Weighted clusters for the spin-1 bilinear-biquadratic model on the rhombus-decorated CdSO₄ net, J = (1, 1), b = 0.5

Spins 1 sit on the infinite CdSO₄ net with every bond replaced by two paths of two bonds. Its 3D cell has ten sites (A1, A2, B1 to B4, C1 to C4), and B1(−1,0,0) is B1 shifted by (−1,0,0) cells. Each cell's 16 bonds form two symmetry classes:
class 1, J₁ = 1: A1–B1, A1–B1(−1,0,0), A1–B4, A1–B4(1,0,0), A2–B2, A2–B2(0,−1,0), A2–B3, A2–B3(0,−1,0) (making one-dimensional strands)
class 2, J₂ = 1: A1–C1, A1–C2, A1–C3, A1–C4(0,0,1), A2–C1, A2–C2, A2–C3(0,0,−1), A2–C4 (making one-dimensional strands)
H = Σ J [Sᵢ·Sⱼ + b (Sᵢ·Sⱼ)²] counts each bond once, with b = 0.5 and ħ = 1. Bound the ground-state energy per site, e.

Bounds are rounded outwards (lower ones down, upper ones up). Unless stated otherwise, gaps and percentages come from the printed numbers.

Let c₁, c₂ be the means of ⟨S·S⟩ over each class and q₁, q₂ those of ⟨(S·S)²⟩ over each class. Then e = 0.8 c₁ + 0.8 c₂ + 0.4 q₁ + 0.4 q₂. One bond has S·S = −2, −1, 1 at total spin 0, 1, 2, with levels 0, −0.5, 1.5. Term by term, e ≥ −(8/5) × 0.5 = −0.8000.

Any state bounds e from above. These repeat a unit along the given cell vectors, perhaps with commuting or disjoint gates on top, so that interval arithmetic can evaluate them on the infinite lattice.
optimized unit | repeated by | e ≤
ten unentangled spins | (1,0,0) (0,1,0) (0,0,1) | 10⁻⁶
two 10-site clusters | (1,1,0) (1,0,−1) (1,−1,0) | −0.0716
two 10-site clusters joined by four 3-site gates | (1,0,0) (0,2,0) (0,0,1) | −0.1041

For Anderson's cluster bound, spread one cell's total couplings, 8 for c₁, 8 for c₂, 4 for q₁ and 4 for q₂, over the matching terms in a cluster, to make an operator W. Averaged over its symmetry copies, ⟨W⟩ = 10e in the ground state, so e ≥ λ/10 for its lowest eigenvalue λ. The weights can be tuned, and other terms added with weights that cancel over equivalent places, since neither changes that average. These are six of 43 clusters tried with tuned weights, each the best trade-off of bound and simplicity in its size range, except V, picked as a weaker contrast:
I, A1 with three of its eight neighbours: A1, B1(−1,0,0), C1, C3
II, a class-1 bond with three of its eight neighbours: A1, B1, B1(−1,0,0), C2, C4(0,0,1)
III, a class-1 bond with five of its eight neighbours: A1, B1, B4, C1, C3, C2, C4(0,0,1)
IV, A1 with seven of its eight neighbours: A1, B1(−1,0,0), C1, C3, B1, C2, C4(0,0,1), B4
V, a class-1 bond with six of its eight neighbours: A1, B1, B4(1,0,0), A1(1,0,0), C1, C3, C2, C4(0,0,1)
VI, a class-2 bond with its eight neighbours: A1, C1, C2, A2, C3, C4(0,0,1), B1, B1(−1,0,0), B4, B4(1,0,0)

The table has certified lower bounds on e, with the number of free weights in brackets. The gap is from a row's best bound to the best trial state's energy, relative to 1.1708, that state's depth below the infinite-temperature energy 16/15.
cluster | sites | bonds by class | equal weights | tuned weights | added pair terms | added four-site terms | gap | seconds
I | 4 | 1+2 | −0.4795 | none free | none free | none free | 32% | <0.1
II | 5 | 2+2 | −0.2584 | none free | none free | none free | 13% | <0.1
III | 7 | 2+4 | −0.1907 | none free | none free | none free | 7.4% | <0.1
IV | 8 | 3+4 | −0.1524 | −0.1524 (6) | −0.1524 (16) | −0.1524 (65) | 4.1% | 0.6
V | 8 | 4+4 | −0.2248 | −0.1828 (2) | none free | none free | 6.7% | 0.6
VI | 10 | 4+6 | −0.1724 | −0.1307 (4) | −0.1301 (10) | not run | 2.2% | 13
On VI, tuned weights close 61% of the gap from −0.1724 and added pair terms 0.88%.

Number the sites of VI from 1 to 10. Each row's terms share its weight evenly.
for | terms | equal weight | mean in a ground state of that W | tuned weight
c₁ | 1–7, 1–8, 1–9, 1–10 | 8 | −1.119 | 8
c₂ | 1–2, 1–3 | 8/3 | −0.936 | 3.9
c₂ | 1–5, 1–6 | 8/3 | −1.040 | 3.85
c₂ | 2–4, 3–4 | 8/3 | −1.362 | 0.25
q₁ | 1–7, 1–8, 1–9, 1–10 | 4 | 2.028 | 4
q₂ | 1–2, 1–3 | 4/3 | 1.868 | 1.91
q₂ | 1–5, 1–6 | 4/3 | 1.984 | 1.89
q₂ | 2–4, 3–4 | 4/3 | 2.164 | 0.2
Equal weights let c₂ be −1.362 on 2–4 but −0.936 on the equivalent 1–2. Tuning gives these two terms the weights 0.13 and 2.0, and both means become −1.092 in a mixture of the tuned W's lowest states. For total Sᶻ = 4, 5, 6, 7, 8, W's lowest levels are −1.3062, −1.3062, −1.3062, −1.3040, −1.0001, and no other sector goes below the least of them. With these rounded weights, interval Cholesky factorization proves W ≥ −1.3063, so e ≥ −0.1307.

That optimum still tells apart operators that the lattice makes equivalent. Added terms equalize the sets (a), (b) and (c) in turn, each the best of up to four tried, using three of the six further free weights.
set | added terms | mean just before its turn | weight
(a) | S·S on 2–7, 2–8, 3–9, 3–10 | 0.988 | −0.776
(a) | S·S on 5–7, 5–8, 6–9, 6–10 | 0.991 | 0.776
(b) | (S·S)² on 2–3 | 1.014 | 0.331
(b) | (S·S)² on 5–6 | 1.008 | −0.331
(c) | (S·S)² on 2–9, 2–10, 3–7, 3–8 | 1.010 | 1.333
(c) | (S·S)² on 5–9, 5–10, 6–7, 6–8 | 1.008 | −1.333
The eight earlier weights are now 8, 4.108, 3.464, 0.428, 4, 2.106, 1.55, 0.344. With this rounding, W ≥ −1.3006, so e ≥ −0.1301, a gain of 0.0006. With unrounded weights, the three steps bring 48%, 25% and 27% of the gain.

So −0.1301 ≤ e ≤ −0.1041, which is 0.1041 to 0.1301 below the unentangled state's 0.
uncertified mean | optimum of cluster VI | best trial state | difference × coefficient in e
c₁ | −1.0963 | −1.0724 | 0.0191
c₂ | −1.0906 | −1.0735 | 0.0137
q₁ | 2.0227 | 2.0152 | −0.0030
q₂ | 2.0261 | 2.0163 | −0.0039
The last column adds up to 0.0259, which differs from cluster VI's gap of 0.0260 owing to rounding.

Retuning cluster IV, without added terms, at other values of b gives these bounds, beside its uncertified means:
b | e ≥ | c₁ | c₂ | q₁ | q₂
−0.1 | −2.1800 | −1.19 | −1.10 | 2.23 | 2.12
0.1 | −1.4894 | −1.18 | −1.11 | 2.18 | 2.10
0.3 | −0.8118 | −1.17 | −1.10 | 2.12 | 2.06
0.7 | 0.4344 | −0.83 | −0.77 | 1.39 | 1.67
0.9 | 0.8921 | −0.75 | −0.54 | 1.24 | 1.44
1.3 | 1.5867 | −0.52 | −0.12 | 1.01 | 1.02
Used as a trial state at another b, the original ground state has energy e + (0.8 q₁ + 0.8 q₂)(b − 0.5), which can't be below that row's bound. Since e ≤ −0.1041, b = 0.7 gives 0.8 q₁ + 0.8 q₂ ≥ (0.4344 + 0.1041)/0.2 ≥ 2.692 and b = −0.1 gives 0.8 q₁ + 0.8 q₂ ≤ (−2.1800 + 0.1041)/(−0.6) ≤ 3.460.